Stark shift of propionyl fluoride at 40 kV/cm

Treat propionyl fluoride (SMILES CCC(=O)F), with the dihedral O–C–C–C near 130°, as a rigid rotor with principal axes a, b and c, ignoring nuclear spin and any torsion or inversion (whose tunnelling can average away a component of a real dipole). Its calculated dipole (B3LYP/def2-SVPD) is 3.06 D along the a axis, 0.34 D along the b axis and 0.75 D along the c axis. With no angular momentum about the field, a state is a function of the field's direction n = (x, y, z) in the frame (a, b, c). In GHz, with its rounded rotational constants, a coupling of 0.5034 per D·kV/cm and L = −i n×∇ on the unit sphere,

H = 8.96 L_x² + 3.94 L_y² + 3.04 L_z² − 61.6x − 6.8y − 15.1z.

Bound its lowest eigenvalue E, and how well 40 kV/cm orients the dipole. All claims are about this model, not about experiment.

Bounds, including derived ones and any figure marked "at least", are rounded outwards (lower ones down, upper ones up), and the field term's minimum is rounded down. Gaps and percentages come from the printed bounds.

The field term alone gives E ≥ −63.7873. To use the kinetic energy, take Barta's bound E ≥ min Hψ/ψ with ψ = exp(k·n). The linear part of this local energy is (6.98k_x − 61.6)x + (12k_y − 6.8)y + (12.9k_z − 15.1)z, and the rest is −8.96(n×k)_x² − 3.94(n×k)_y² − 3.04(n×k)_z². Cancelling the linear part, with k ≈ (8.83, 0.567, 1.17), proves E ≥ −316, worse than before. The better choice k = (2.53, 0.23, 0.5) has

Hψ/ψ ≈ −43.941x − 4.04y − 8.65z − 1.146x² + 3.538xy + 9.968xz − 21.699y² + 2.061yz − 25.694z².

Add 26.8(x² + y² + z² − 1), which is zero, and complete the squares:

25.65(x + 0.06895y + 0.1943z − 0.8564)² + 4.979(y + 0.1379z − 0.1014)² + 0.04345(z + 0.3003)² − 45.671.

Done in exact fractions, this gives E ≥ −45.68.

From above, k = (2.9, 0.26, 0.56) has |⟨n⟩| = coth 2|k| − 1/(2|k|) = 0.8313798, with |k| = 2.964996, and energy (0.8313798/2.964996)(3.49·2.9² + 6·0.26² + 6.45·0.56² − 61.6·2.9 − 6.8·0.26 − 15.1·0.56). Hence E ≤ −44.046.

For a convergent ladder, keep the spherical harmonics up to J, and within the rest replace the field term by its minimum, about −63.7873. That lowers H and leaves only shell J + 1 coupled; higher shells lie above 3.04(J + 2)(J + 3) − 63.7873. At J = 0 the coupled levels solve E = −61.6²/[3(−56.81 − E)] − 6.8²/[3(−51.79 − E)] − 15.1²/[3(−50.89 − E)], and the bound is the least of all these.

J | lower | Ritz (upper) | gap/|E| | time
0 | −75 | 0 | 170% | 4 ms
1 | −64 | −33 | 70% | 5 ms
2 | −50.1 | −41.9 | 19% | 6 ms
3 | −44.48 | −43.83 | 1.5% | 5 ms
4 | −44.114 | −44.081 | 0.075% | 6 ms
5 | −44.1000 | −44.0989 | 0.0025% | 9 ms
6 | −44.099593 | −44.099571 | 5.0×10⁻⁵% | 10 ms
7 | −44.099587 | −44.099586 | 2.3×10⁻⁶% | 10 ms

So the exponentials miss E by 3.6% from below and 0.12% from above, and the ladder passes them at J = 3 and J = 4. Second-order perturbation theory, −(61.6²/6.98 + 6.8²/12 + 15.1²/12.9)/3 = −188, is too low by at least 140. Harmonic libration about the field, with quanta 20.65 and 22.66, gives half their sum less 63.7873, or −42.13, too high by at least 1.9. Taken alone, the dipole along a gives [−42.666, −42.665], the dipole along b gives [−1.2013, −1.2012] and the dipole along c gives [−4.7209, −4.7208]; their sum is too low by at least 4.4.

E is concave in the field, and its slope against the relative field is −√(61.6² + 6.8² + 15.1²)⟨cos⟩, for the angle between dipole and field. At 39.6 and 40.4 kV/cm it is at least −43.57036 and −44.62937, against at most −44.09958 midway. So (−43.57036 + 44.09958)/0.01 ≤ √(61.6² + 6.8² + 15.1²)⟨cos⟩ ≤ (−44.09958 + 44.62937)/0.01, and for propionyl fluoride ⟨cos⟩ lies in [0.82966, 0.83056]. The last Ritz state has ⟨n⟩ = (0.813, 0.073, 0.155), uncertified, for a dipole along (0.966, 0.107, 0.237). The next eigenvalue of this H, 6.98 above E without a field, lies in [−18.71500, −18.71499] by the last row's matrices, which is 25.3845 to 25.3846 above it.

Gaps and ratios use the printed bounds unless stated. Intermediate decimals and uncertified values are each rounded from full precision. The comparisons with E use the table's best bounds, which are tighter than the worked exponentials'.